Bounds on the magnetization curve of the spin-1/2 Heisenberg antiferromagnet on a modulated square lattice, J = (1, 1/3, 1, 2/3)

Spins 1/2 sit on an infinite square lattice with a periodic pattern of couplings. Its 2D cell has eight sites (A1, A2, B1 to B4, C1, C2), and B4(1,0) is B4 shifted by (1,0) cells. Each cell's 16 bonds form four symmetry classes:
class 1, J₁ = 1: A1–B2, A1–B3, A2–B1, A2–B4 (making three-site paths)
class 2, J₂ = 1/3: A1–B1, A1–B4(1,0), A2–B2(−1,0), A2–B3 (making three-site paths)
class 3, J₃ = 1: B1–C2(0,1), B2–C1(1,−1), B3–C1(0,−1), B4–C2(−1,1) (making three-site paths)
class 4, J₄ = 2/3: B1–C1, B2–C2, B3–C2, B4–C1 (making three-site paths)
H = Σ J Sᵢ·Sⱼ − h Σ Sᶻᵢ counts each bond once, with ħ = 1. Bound the ground-state energy per site e at every h ≥ 0, and the field h* at which all spins become polarized.

Decimal bounds and ranges are rounded outwards (lower ends down, upper ends up). Gaps come from the rounded bounds.

Let c₁, c₂, c₃, c₄ be the mean of ⟨S·S⟩ over each class, and m that of ⟨Sᶻ⟩, which by site letter is m = (1/4)m(A) + (1/2)m(B) + (1/4)m(C). Then e = (1/2)c₁ + (1/6)c₂ + (1/2)c₃ + (1/3)c₄ − hm. A piece with total spin T has Tᶻ ≤ T, so any rising line under its levels, plotted against T, is an operator inequality in Tᶻ. Averaged over the piece's symmetry copies, it holds for these means in any state. S₁, S₂, … are a piece's spins as listed, and a sum of spins shares its letter with its quantum number.

The bond A1–B2 has levels −3/4, 1/4 at T = 0, 1, so c₁ ≥ max[−3/4, m(A) + m(B) − 3/4].
The bond A1–B1 likewise gives c₂ ≥ max[−3/4, m(A) + m(B) − 3/4].
The bond B1–C2(0,1) likewise gives c₃ ≥ max[−3/4, m(B) + m(C) − 3/4].
The bond B1–C1 likewise gives c₄ ≥ max[−3/4, m(B) + m(C) − 3/4].
(a) On the three-arm star {B1, A2, C1, C2(0,1)}, K = S₂+S₃+S₄ and T = S₁+K give S₁·K = (1/2)T(T+1) − (1/2)K(K+1) − 3/8. Its lowest level for each T is −3/4, −5/4, 3/4 at T = 0, 1, 2, and Tᶻ averages to m(A) + m(B) + 2m(C). So
  c₁ + c₃ + c₄ ≥ max[−5/4, 2m(A) + 2m(B) + 4m(C) − 13/4].
(b) The three-arm star {B1, A1, A2, C2(0,1)} has the levels of (a), and Tᶻ averages to 2m(A) + m(B) + m(C). So
  c₁ + c₂ + c₃ ≥ max[−5/4, 4m(A) + 2m(B) + 2m(C) − 13/4].
(c) On the square {B1, B3(0,1), C1, C2(0,1)} (opposite corners first), K = S₁+S₂, L = S₃+S₄ and T = K+L give K·L = (1/2)T(T+1) − (1/2)L(L+1) − (1/2)K(K+1). Its lowest level for each T is −2, −1, 1 at T = 0, 1, 2, and Tᶻ averages to 2m(B) + 2m(C). So
  2c₃ + 2c₄ ≥ max[−2, 2m(B) + 2m(C) − 2, 4m(B) + 4m(C) − 3].

Minimizing e under these, with c₁ ≤ 1/4, c₂ ≤ 1/4, c₃ ≤ 1/4, c₄ ≤ 1/4, |m(A)| ≤ 1/2, |m(B)| ≤ 1/2 and |m(C)| ≤ 1/2, gives a broken line:
h | optimal c₁, c₂, c₃, c₄ | optimal m(A), m(B), m(C) | e ≥
0 to 4/3 | −3/4, −1/4, −1/4, −1/4 | 0, 0, 1/2 | −5/8 − (1/8)h
4/3 to 8/3 | −1/2, −1/2, −1/4, −1/4 | 3/16, 1/16, 7/16 | −13/24 − (3/16)h
8/3 to 10/3 | 1/4, 1/4, −1/4, −1/4 | 1/2, 1/2, 0 | −1/24 − (3/8)h
above 10/3 | 1/4, 1/4, 1/4, 1/4 | 1/2, 1/2, 1/2 | 3/8 − (1/2)h
As e is concave in h, and its slope is at least −1/2, only the corners need proof, each by a positive combination of the inequalities:
  h = 0: e = (1/3)(c₁ + c₃ + c₄) + (1/6)(c₁ + c₂ + c₃) ≥ −5/12 − 5/24 = −5/8
  h = 4/3: e = (1/3)(c₁ − m(A) − m(B)) + (1/6)(c₁ + c₂ + c₃) + (1/3)(c₃ + c₄ − m(B) − m(C)) ≥ −1/4 − 5/24 − 1/3 = −19/24
  h = 8/3: e = (1/2)(c₁ − m(A) − m(B)) + (1/6)(c₂ − m(A) − m(B)) + (1/3)(c₃ − m(B) − m(C)) + (1/6)(c₄ − m(B) − m(C)) + (1/6)(c₃ + c₄ − m(B) − m(C)) ≥ −3/8 − 1/8 − 1/4 − 1/8 − 1/6 = −25/24
  h = 10/3: e = (1/6)(−m(A)) + (1/6)(−m(B)) + (1/2)(c₁ − m(A) − m(B)) + (1/6)(c₂ − m(A) − m(B)) + (1/2)(c₃ − m(B) − m(C)) + (1/3)(c₄ − m(B) − m(C)) ≥ −1/12 − 1/12 − 3/8 − 1/8 − 3/8 − 1/4 = −31/24

Trial states give upper bounds. In the cone state the spins have azimuth 0° at A1, 0° at A2, 180° at B1, 180° at B2, 180° at B3, 180° at B4, 0° at C1, 0° at C2 in every cell, and one polar angle θ. So e ≤ −(3/8) sin²θ + (3/8) cos²θ − (1/2)h cos θ, which is least at cos θ = (1/3)h, up to 1.
State 1 has A1, A2, C1 and C2 down and the rest up: c₁ = −1/4, c₂ = −1/4, c₃ = −1/4, c₄ = −1/4 and m = 0, so e ≤ −3/8.
State 2 has all spins up: c₁ = 1/4, c₂ = 1/4, c₃ = 1/4, c₄ = 1/4 and m = 1/2, so e ≤ 3/8 − (1/2)h.

The pieces are added one at a time below. Gaps are relative to 0.375, the size of the trial energy at h = 0. The last column is what the inequalities allow once e is at most the trial energy, before that is rounded.
h | e ≥ from bonds | with (a) | with (b) | with (c) | e ≤ | gap | m over its saturated value
0 | −1.125 | −0.792 | −0.625 | −0.625 | −0.375 (state 1) | 67% | ≤ 0.50
0.5 | −1.125 | −0.792 | −0.709 | −0.688 | −0.395 (cone) | 78% | ≤ 0.60
1 | −1.125 | −0.834 | −0.792 | −0.750 | −0.458 (cone) | 78% | ≤ 0.70
1.5 | −1.125 | −0.896 | −0.875 | −0.823 | −0.562 (cone) | 70% | ≤ 0.80
2 | −1.125 | −0.959 | −0.959 | −0.917 | −0.708 (cone) | 56% | 0.08 to 0.88
2.5 | −1.125 | −1.084 | −1.084 | −1.011 | −0.895 (cone) | 31% | 0.21 to 0.95
3 | −1.209 | −1.209 | −1.209 | −1.167 | −1.125 (state 2) | 11% | 0.50 to 1.00

Above h = 10/3 the lower bound equals the polarized state's energy, so h* ≤ 10/3. The cone is lower than that state up to h = 3. Small tilts εu, with u = 3, 3, −4, −4, −4, −4, 5, 5 on A1, A2, B1, B2, B3, B4, C1, C2, do better. As Σ(uᵢ − uⱼ)² is 196, 196, 324 and 324 by class, they change a cell's energy by ε²/2 times hΣSᵢuᵢ² − ΣJSᵢSⱼ(uᵢ − uⱼ)² = 66h − 601/3, which is negative for h < 601/198. So 3.035 ≤ h* ≤ 3.334.